Bose–Hubbard model on the nbo net at filling 1/2

Each site of the infinite nbo net (the face and edge centres of a cubic lattice, with square-planar bonds) holds any number of bosons, n = b†b. A site has 4 neighbours.
H = −Σ_⟨ij⟩ K_ij + Σ u_i, with K_ij = b_i†b_j + h.c. and u = (5/2)n(n − 1).
Bound e, the lowest energy per site at mean density ⟨n⟩ = 1/2.

Bounds and percentage ranges are rounded outwards (lower ends down, upper ends up). Gaps and other percentages come from the printed numbers.

Anderson's bound writes H as a sum of overlapping cluster Hamiltonians h, each at least its lowest level. A chemical potential handles the density: replacing u by v = u + 2n shifts e by 1. Each h conserves N = Σ n, so small N can be diagonalized (levels at or near the minimum are rounded down, to certified floors). For the tail of large N, h is bounded by a sum of one-site floors, since ±K_ij ≤ n_i + n_j.
A bond has h = −K₁₂ + ¼(v₁ + v₂). On |1, 1⟩, |2, 0⟩ (symmetrized) it is [1, −2; −2, 9/4]. For N = 0…2 the lowest levels are 0, −0.5001, −0.47. For whole n the floor is 0.625n² − 1.125n ≥ 0.7n − 1.2 on each end, so h ≥ 0.7N − 2.4, which is at least −0.3 from N = 3 on. So e ≥ −1 + 2 × (−0.5001) ≥ −2.001.

For the star of bonds around a site, let h be 0.55u + 1.28n at the centre, plus the mean of 0.45u + 1.26n − 2K over its 4 neighbours. For N = 0…7 the lowest levels are 0, −0.313, −0.4483, −0.449, −0.323, −0.068, 0.325, 0.852. For whole n the floor is 1.375n² − 2.095n ≥ 0.38n − 1.1 on the centre and 0.28125n² − 0.46625n ≥ 0.38n − 0.5675 on each of 4 tips, so h ≥ 0.38N − 3.37, which is at least −0.33 from N = 8 on. The stars add up to H with u replaced by u + 2.54n, so e ≥ −1.27 − 0.449 ≥ −1.719.

Trial states bound e from above. The best Gutzwiller product of one-site states that was found has probabilities P(0), P(1), … ≈ 0.554, 0.395, 0.049, 0.002, <0.001, … with |⟨b⟩| = 0.68. From its unrounded amplitudes, on-site energy 0.278 and hopping −1.865 give e ≤ −1.587. Products of clusters of 2 sites, holding 1/4 of the bonds, give −1.593. Those of 4 sites, holding 3/8 of the bonds, give −1.597.

In the table, a cluster's bonds first have equal weights within a class, each with its share of its ends. Then each u, n and bond gets its own weight. The chemical potential is optimized for every entry. Sectors up to the listed N are certified one by one, on symmetric states, which hold the lowest level by Perron–Frobenius. A double star is a bond and every bond that touches it. Gaps from the reweighted bounds to −1.597 are relative to T = 1.86, the size of the hopping energy in the cluster product.
clusters | sites | N ≤ | states in the largest sector | e ≥ (equal) | e ≥ (reweighted) | gap | seconds
bonds | 2 | 24 | 13 | −2.001 | −2.001 | 22% | 0.07
stars | 5 | 8 | 53 | −1.720 | −1.719 | 6.6% | 0.1
hexagons | 6 | 9 | 185 | −1.735 | −1.735 | 7.4% | 0.1
double stars | 8 | 14 | 4406 | −1.698 | −1.688 | 4.9% | 1

Once averaged over the lattice's symmetries, a state has the same ⟨n⟩, ⟨u⟩ and ⟨K⟩ throughout each class, and reweighting exploits that. The optimum of the equally weighted double stars has these uncertified averages:
part | averages | its best share of the class's u or K
α: 2 sites of degree 4 | ⟨n⟩ = 0.50, ⟨u⟩ = 0.214 | 0.69
β: 6 sites of degree 1 | ⟨n⟩ = 0.50, ⟨u⟩ = 0.182 | 0.31
1 bond α–α | ⟨K⟩ = 0.89 | 0.30
6 bonds α–β | ⟨K⟩ = 0.96 | 0.70
After reweighting, ⟨u⟩ = 0.209 on sites and ⟨K⟩ = 0.95 on bonds. Leaving the weights of n, of u or of the bonds unoptimized gives −1.690, −1.691 or −1.697. With all weights free, also making equivalent sites agree on every P(n) up to n = 4 adds nothing visible. At the reweighted optimum (−1.688) the 8-site cluster has N = 4, and P(n) ≈ 0.541, 0.419, 0.039, 0.001, <0.001, … on a site of degree 4, against 0.551, 0.399, 0.048, 0.002, <0.001, … in the cluster product. Thus −1.688 ≤ e ≤ −1.597, and the Gutzwiller bound is too high by 0.53% to 5.5% of T.

With the hopping scaled by s, using reweighted double stars:
s | e ≥ | Gutzwiller e ≤ | its largest |⟨b⟩|
1/4 | −0.350 | −0.302 | 0.59
1/2 | −0.768 | −0.691 | 0.65
3/4 | −1.219 | −1.128 | 0.67
5/4 | −2.166 | −2.058 | 0.69
3/2 | −2.649 | −2.537 | 0.69
2 | −3.627 | −3.507 | 0.70
As e is concave in s, the true hopping energy at s = 1 is at least (−3.627 + 1.597)/1 = −2.03 and at most (−1.597 + 0.35)/0.75 < −1.662.